A Coulomb centre in an anisotropic trap

(a) A particle in three dimensions has H = p₁² + (4/9)p₂² + (9/4)p₃² − 2/r + x²/16 + z², with ħ = 1 and momenta p₁, p₂, p₃ along x, y, z. Enclose its lowest energy E₀.
(b) As in (a), with H = p₁² + (4/9)p₂² + (9/4)p₃² − 2/r + x²/4 + z².
(c) As in (a), with H = p₁² + (4/9)p₂² + (9/4)p₃² − 2/r + 4x² + z².

Bounds are rounded outwards (lower ones down, upper ones up). Gaps and percentages come from the rounded numbers as printed.

(a) Split the coefficient of pᵢ² as sᵢ² + tᵢ². Expanding Σ‖(sᵢ∂ᵢ + κxᵢ/r)ψ‖² ≥ 0 gives Σsᵢ²pᵢ² ≥ (κ/r)Σsᵢ(1 − xᵢ²/r²) − κ², and the last sum is at least that of the two smallest sᵢ, so κ can be set to cancel the Coulomb term. The rest of each kinetic term goes to the trap, as t²p² + w²x² ≥ tw.

All of the kinetic energy: s = (1, 2/3, 3/2) needs κ = 2/(2/3 + 1) = 6/5, so E₀ ≥ −36/25 = −1.44.

One share for all axes: s = (12/13, 8/13, 18/13) leaves t = (5/13, 10/39, 15/26), and needs κ = 2/(8/13 + 12/13) = 13/10, so E₀ ≥ −169/100 + 5/52 + 15/26 = −661/650 > −1.02.

A share for each axis: s = (12/13, 2/3, 9/10) leaves t = (5/13, 0, 6/5), and needs κ = 2/(2/3 + 9/10) = 60/47, so E₀ ≥ −3600/2209 + 5/52 + 6/5 > −0.34.

A radial state sees the averages over the axes, (133/108)(−∇² + V) with V = 153r²/532 − 216/(133r); call the bracket's lowest level ε. Take ψ = (1 + 7r/5)φ with φ = e^(−9r/5), so that ψ′/φ = −63r/25 − 2/5. Averaging over the normalized φ², ⟨rⁿ⁺¹⟩/⟨rⁿ⟩ = 5(n + 3)/18, so ⟨1/r⟩ = 9/5, ⟨r⟩ = 5/6, ⟨r²⟩ = 25/27, ⟨r³⟩ = 625/486 and ⟨r⁴⟩ = 3125/1458. Then
  norm = ⟨49r²/25 + 14r/5 + 1⟩ = 49/27 + 7/3 + 1 = 139/27
  kinetic = ⟨3969r²/625 + 252r/125 + 4/25⟩ = 147/25 + 42/25 + 4/25 = 193/25
  potential = ⟨1071r⁴/1900 + 153r³/190 + 153r²/532 − 1512r/475 − 432/95 − 216/(133r)⟩ = 14875/12312 + 2125/2052 + 425/1596 − 252/95 − 432/95 − 1944/665 = −24667/3240
and ε ≤ (193/25 − 24667/3240)/(139/27) = 1729/83400 < 0.03. Hence, from the unrounded value, E₀ ≤ (133/108)ε ≤ 229957/9007200 < 0.03.

So −0.34 ≤ E₀ ≤ 0.03, a gap of 20% of the kinetic energy (1.88). Numerically (uncertified) E₀ ≈ −0.061. On the same scale the lower bounds −1.44, −1.02 and −0.34 miss it by 73%, 51% and 15%, and the upper by 4.8%.

(b) All of the kinetic energy: s = (1, 2/3, 3/2) needs κ = 2/(2/3 + 1) = 6/5, so E₀ ≥ −36/25 = −1.44.

One share for all axes: s = (12/13, 8/13, 18/13) leaves t = (5/13, 10/39, 15/26), and needs κ = 2/(8/13 + 12/13) = 13/10, so E₀ ≥ −169/100 + 5/26 + 15/26 = −1197/1300 > −0.93.

A share for each axis: s = (12/13, 2/3, 9/10) leaves t = (5/13, 0, 6/5), and needs κ = 2/(2/3 + 9/10) = 60/47, so E₀ ≥ −3600/2209 + 5/26 + 6/5 > −0.24.

A radial state sees the averages over the axes, (133/108)(−∇² + V) with V = 45r²/133 − 216/(133r); call the bracket's lowest level ε. Take ψ = (1 + 7r/4)φ with φ = e^(−15r/8), so that ψ′/φ = −105r/32 − 1/8. Averaging over the normalized φ², ⟨rⁿ⁺¹⟩/⟨rⁿ⟩ = 4(n + 3)/15, so ⟨1/r⟩ = 15/8, ⟨r⟩ = 4/5, ⟨r²⟩ = 64/75, ⟨r³⟩ = 256/225 and ⟨r⁴⟩ = 2048/1125. Then
  norm = ⟨49r²/16 + 7r/2 + 1⟩ = 196/75 + 14/5 + 1 = 481/75
  kinetic = ⟨11025r²/1024 + 105r/128 + 1/64⟩ = 147/16 + 21/32 + 1/64 = 631/64
  potential = ⟨315r⁴/304 + 45r³/38 + 45r²/133 − 189r/38 − 108/19 − 216/(133r)⟩ = 896/475 + 128/95 + 192/665 − 378/95 − 108/19 − 405/133 = −30543/3325
and ε ≤ (631/64 − 30543/3325)/(481/75) < 0.11. Hence, from the unrounded value, E₀ ≤ (133/108)ε ≤ 143323/1108224 < 0.13.

So −0.24 ≤ E₀ ≤ 0.13, a gap of 18% of the kinetic energy (2.01). Numerically (uncertified) E₀ ≈ 0.040. On the same scale the lower bounds −1.44, −0.93 and −0.24 miss it by 74%, 48% and 14%, and the upper by 4.5%.

(c) All of the kinetic energy: s = (1, 2/3, 3/2) needs κ = 2/(2/3 + 1) = 6/5, so E₀ ≥ −36/25 = −1.44.

One share for all axes: s = (4/5, 8/15, 6/5) leaves t = (3/5, 2/5, 9/10), and needs κ = 2/(8/15 + 4/5) = 3/2, so E₀ ≥ −9/4 + 6/5 + 9/10 = −3/20 = −0.15.

A share for each axis: s = (4/5, 2/3, 9/10) leaves t = (3/5, 0, 6/5), and needs κ = 2/(2/3 + 4/5) = 15/11, so E₀ ≥ −225/121 + 6/5 + 6/5 = 327/605 > 0.54.

A radial state sees the averages over the axes, (133/108)(−∇² + V) with V = 180r²/133 − 216/(133r); call the bracket's lowest level ε. The state ψ = e^(−a²r²/2) has ⟨rⁿ⁺²⟩/⟨rⁿ⟩ = (n + 3)/(2a²) and ⟨r⟩ = 2/(√π·a), and kinetic energy 3a²/2. So ⟨−∇² + V⟩ = 3a²/2 + 270/(133a²) − 432a/(133√π), which has a minimum near a = 1.27, and a = 4/3 gives ε ≤ 8/3 + 1215/1064 − 576/(133√π) < 1.37. Hence, from the unrounded value, E₀ ≤ (133/108)ε ≤ 12157/2592 − 16/(3√π) < 1.69.

So 0.54 ≤ E₀ ≤ 1.69, a gap of 40% of the kinetic energy (2.89). Numerically (uncertified) E₀ ≈ 1.089. On the same scale the lower bounds −1.44, −0.15 and 0.54 miss it by 88%, 43% and 19%, and the upper by 21%.